The first gap of a non-separable three-dimensional optical lattice, without searching the zone

An atom in the infinite continuum has H = −(∂x² + 1.5∂y² + ∂z²) + V, of period 2π in each coordinate, with

V = −1.5 C₁ − C₂ − C₃ − 0.5 C₄ − 0.3 C₅ − 0.2 C₆
C₁ = cos x
C₂ = cos y
C₃ = cos z
C₄ = cos x cos y
C₅ = cos 2z
C₆ = cos x cos 2y cos z

All quantities are dimensionless, and Eₙ(k) is the nth Bloch level. Bound Δ = min E₂(k) − max E₁(k).

Bounds are rounded outwards (lower ones down, upper ones up). Percentages and bounds on Δ come from the printed numbers.

First compare with separable potentials. For factors in [−1, 1], a product falls short of 1 by at most the sum of their shortfalls, and is at most the mean of their squares. Both bounds are exact at the origin:

−1 + cos x + cos y ≤ C₄ ≤ 1/2 + (1/4) cos 2x + (1/4) cos 2y
−2 + cos x + cos 2y + cos z ≤ C₆ ≤ 1/2 + (1/6) cos 2x + (1/6) cos 4y + (1/6) cos 2z
V ≥ V₋ = −0.35 − 1.5 cos x − (19/120) cos 2x − cos y − 0.125 cos 2y − (1/30) cos 4y − cos z − (1/3) cos 2z
V ≤ V₊ = 0.9 − 2.2 cos x − 1.5 cos y − 0.2 cos 2y − 1.2 cos z − 0.3 cos 2z

Their bands are sums of one-dimensional bands, whose edges are periodic or antiperiodic levels. Leaving out the constants:

axis | V₋: band 1 starts above | V₋: band 2 starts above | V₊: band 1 ends below
x | −0.753 | 0.681 | −1.216
y | −0.302 | 0.798 | −0.565
z | −0.453 | 0.665 | −0.564

So E₁ ≤ 0.9 − 1.216 − 0.565 − 0.564 = −1.445 and, exciting along y, E₂ ≥ −0.35 − 0.753 + 0.798 − 0.453 = −0.758. That proves Δ ≥ 0.687.

Next put walls at x, y, z = ±π. Every Bloch state is allowed by free (Neumann) walls, and every state within hard (Dirichlet) walls obeys any Bloch condition. So at all k, E₂ is at least the second free level N₂, and E₁ at most the first hard level D₁. The box's states separate by parity. Term by term, V ≥ v = −(1.5×1 + 1×1 + 1×1 + 0.5×1 + 0.3×1 + 0.2×1) = −4.5.

The factor cosⁿ(x/2) vanishes on the walls, and has ⟨−∂x²⟩ = n²/(8n − 4) and ⟨cos hx⟩ = n!²/[(n − h)!(n + h)!]. The product with n = 3, 2 and 3 has kinetic energy 9/20 + 1/2 + 9/20, and ⟨C₁⟩ = 3/4, ⟨C₂⟩ = 2/3, ⟨C₃⟩ = 3/4, ⟨C₄⟩ = 1/2, ⟨C₅⟩ = 3/10 and ⟨C₆⟩ = 3/32. So D₁ ≤ −1.500, which with the bound from V₋ gives Δ ≥ 0.742.

N₂ is the least of the second all-even free level and the other parities' lowest ones.

In large bases of sines and cosines, Ritz's method and a Schur complement, with V ≥ −4.5 on the omitted functions, give:

walls | first function | its energy | lowest level | second level
free | 1 | 0 | [−1.654, −1.653] | [0.026, 0.027]
free | sin(z/2) | 0.75 | [−0.52673, −0.52672] | –
free | sin(y/2) | 0.875 | [−0.271, −0.270] | –
free | sin(x/2) | 1 | [−0.127, −0.126] | –
free | sin(y/2) sin(z/2) | 1.625 | [0.803, 0.804] | –
free | sin(x/2) sin(z/2) | 1.75 | [0.982, 0.983] | –
free | sin(x/2) sin(y/2) | 1.75 | [0.957, 0.958] | –
free | sin(x/2) sin(y/2) sin(z/2) | 2.5 | [2.060, 2.061] | –
hard | cos(x/2) cos(y/2) cos(z/2) | −1 | [−1.57041, −1.57040] | –

So N₂ ≥ −0.52673, from the sin(z/2) level, D₁ ≤ −1.57040, and Δ ≥ 1.04367. Conversely, E₂ ≤ −0.52672 at k = (0, 0, 1/2) and E₁ ≥ −1.57041 at (1/2, 1/2, 1/2), so Δ ≤ 1.04369. Reflected in the walls, a box's states are Bloch states, and here the walls lose nothing within the precision. Smaller bases, with at least one function for each level, fall short of that upper bound on Δ as follows.

kinetic energy up to | free functions | N₂ ≥ | D₁ ≤ | Δ ≥ | relative shortfall | time
1 | 10 | −3.57 | −0.99 | −2.58 | 347% | 45 ms
2.5 | 28 | −2.33 | −0.99 | −1.34 | 228% | 0.1 s
5 | 65 | −0.62 | −1.50 | 0.88 | 16% | 42 ms
10 | 158 | −0.5277 | −1.5683 | 1.0406 | 0.30% | 42 ms
20 | 400 | −0.52673 | −1.57037 | 1.04364 | 0.0048% | 73 ms

Moving one pair of walls to 0 and 2π gives N₂ ≥ −1.647 and D₁ ≤ −0.015 for x; N₂ ≥ −1.601 and D₁ ≤ −0.228 for y; N₂ ≥ −1.631 and D₁ ≤ −0.462 for z. Each of these fails to separate the bands.